Local-energy lower bounds in the S sector of charges −3, −1, +4 with masses 6, 1, 12

Particles 1, 2 and 3 have charges −3, −1, +4 and masses 6, 1, 12, and move in continuous space. With ħ = 1,
H = p₁²/12 + p₂²/2 + p₃²/24 − 12/r₁ − 4/r₂ + 3/r₁₂,
where r₁ and r₂ are measured from particle 3 and p₃ = −p₁ − p₂.
The S sector has L = 0 and even parity. Its continuum starts at E∞ = −288, the 1s energy of the pair (1, 3), whose reduced mass is 4. Bound the bottom E₁ of its spectrum from below without knowing any higher level, with gaps relative to the binding energy B = E∞ − E₁.

Bounds and the final range are rounded outwards (lower ends down, upper ends up). Gaps come from the printed numbers.

Barta's inequality. Take φ = exp(−S), which needn't be normalizable. Writing ψ = φf gives ⟨H⟩ = ∫ |φ|² Σᵢ|∇ᵢf|²/(2mᵢ) + ⟨Hφ/φ⟩, so E₁ is at least the infimum of the local energy Hφ/φ = V + Σᵢ(ΔᵢS − |∇ᵢS|²)/(2mᵢ). The poles of the potential V cancel if S's slope in each distance is exactly that pair's reduced mass times its attraction, here 4 × 12, (12/13) × 4 and −(6/7) × 3. That gives S₀ = 48r₁ + (48/13)r₂ − (18/7)r₁₂ and, with θᵢ the angle at particle i,
Hφ/φ = −27231/91 + (144/7) cos θ₁ + (864/91) cos θ₂ − (192/13) cos θ₃.
This is least on a straight line, since a stationary triangle would need all three cosines' coefficients to share a strict sign. With particle 1, 2 or 3 in the middle it is −29583/91, −27567/91 or −23151/91, so E₁ ≥ −29583/91. Dropping the repulsion and p₃² gives −440, which is worse. From above, 111 Hylleraas terms give E₁ ≤ −288.475, which sets the scale B ≈ 0.475.

Cubic corrections. Take S = S₀ + P/(ℓ² + r₁² + r₂²) with ℓ = 0.05, where the cubic P leaves those slopes unchanged wherever two particles meet. Hφ/φ is concave in P, so the best P solves a convex problem. Its terms were dropped one at a time, always the one least missed on a sample of triangles. The table admits them in the reverse order, and gives the best bound so far:
term added | E₁ ≥ | gap/B
r₂(r₁² − r₁₂²) | −29583/91 | 77
r₂² | −317 | 60
r₁³ | −297.38 | 19
[r₁r₂(r₁ + r₂ − r₁₂) + r₁₂(r₁² + r₂²)/2] | −292.82 | 9.1
r₂³ | −290.97 | 5.3
r₁₂³ | −290.46 | 4.2
r₁(r₂² − r₁₂²) | −289.75 | 2.7
r₁² | −288.983 | 1.1
r₁₂² | −288.98 | 1.1
r₁₂(r₁² − r₂²) | −288.979 | 1.1
With all the terms, ℓ = 0.1 gives −289.234, ℓ = 0.4 gives −294.62 and ℓ = 0.9 gives −301.9.

Certificates. Clearing denominators turns Hφ/φ − E into a polynomial of degree 11, and its Bernstein coefficients are checked to be nonnegative on boxes of size and shape that cover all triangles, however large. With P's coefficients rounded, which can cost a little,
P = 0.062r₂² − 4.6r₁³ − 2r₂(r₁² − r₁₂²) proves E₁ ≥ −297.84;
P = 0.03465r₂² − 4.204r₁³ − 2.152r₂³ − 1.246r₁₂³ − 0.6213r₁(r₂² − r₁₂²) − 2.88r₂(r₁² − r₁₂²) + 2.287[r₁r₂(r₁ + r₂ − r₁₂) + r₁₂(r₁² + r₂²)/2] proves E₁ ≥ −289.78. On a few triangles, the local energy of S₀ compares as follows with that for the last P, whose three parts use the unrounded slopes:
r₁, r₂, r₁₂ | Hφ/φ for S₀ | S's three slopes | V | terms linear in S | quadratic term | Hφ/φ
0.02, 0.04, 0.02 | −325.1 | 47.2, 3.10, −1.67 | −550.0 | 574.9 | −304.9 | −280.0
0.02, 0.04, 0.04 | −289.5 | 46.9, 3.70, −1.53 | −625.0 | 624.2 | −279.8 | −280.6
0.02, 0.04, 0.06 | −254.4 | 46.9, 4.89, −2.06 | −650.00 | 660.04 | −244.68 | −234.64
0.02, 0.1, 0.12 | −254.4 | 47.3, 2.81, −0.587 | −615.000 | 600.116 | −267.265 | −282.149
0.04, 0.02, 0.02 | −302.9 | 44.6, 4.32, −2.07 | −350.0 | 381.1 | −271.2 | −240.1
0.04, 0.06, 0.08 | −273.1 | 45.5, 4.52, −1.51 | −329.2 | 315.9 | −253.1 | −266.4
0.08, 0.1, 0.02 | −325.1 | 45.4, 3.57, −1.91 | −40.00 | 68.86 | −287.33 | −258.47
0.1, 0.04, 0.08 | −292.8 | 43.4, 5.59, −1.96 | −182.5 | 224.8 | −258.3 | −216.0

What holds the cubic bound down at ℓ = 0.05. The dual optimum (uncertified) is a distribution over the triangles where Hφ/φ is least. Each row merges nearby triangles and shows the heaviest:
weight | r₁, r₂, r₁₂
87% | infinitely large, as ≈ 0 : 1.00 : 1.00 (flat)
10% | 0.030, 0.108, 0.121
2% | 0.0177, 0.0812, 0.0635 (flat)
1% | all others

Higher degrees. Take S = S₀ + P/(ℓ² + r₁² + r₂²)ⁿ, with P of degree 2n + 1 and ℓ from a coarse scan:
n | coefficients | ℓ | E₁ ≥ | gap/B | seconds
1 | 10 | 0.05 | −288.979 | 1.1 | 3
2 | 40 | 0.4 | −288.997 | 1.1 | 30
3 | 98 | 0.6 | −288.668 | 0.41 | 200
n = 2 gains nothing. That reflects the search and its choice of ℓ, since at equal ℓ its functions include those of lower n.
So −288.668 ≤ E₁ ≤ −288.475. The binding energy lies between 0.475 and 0.668.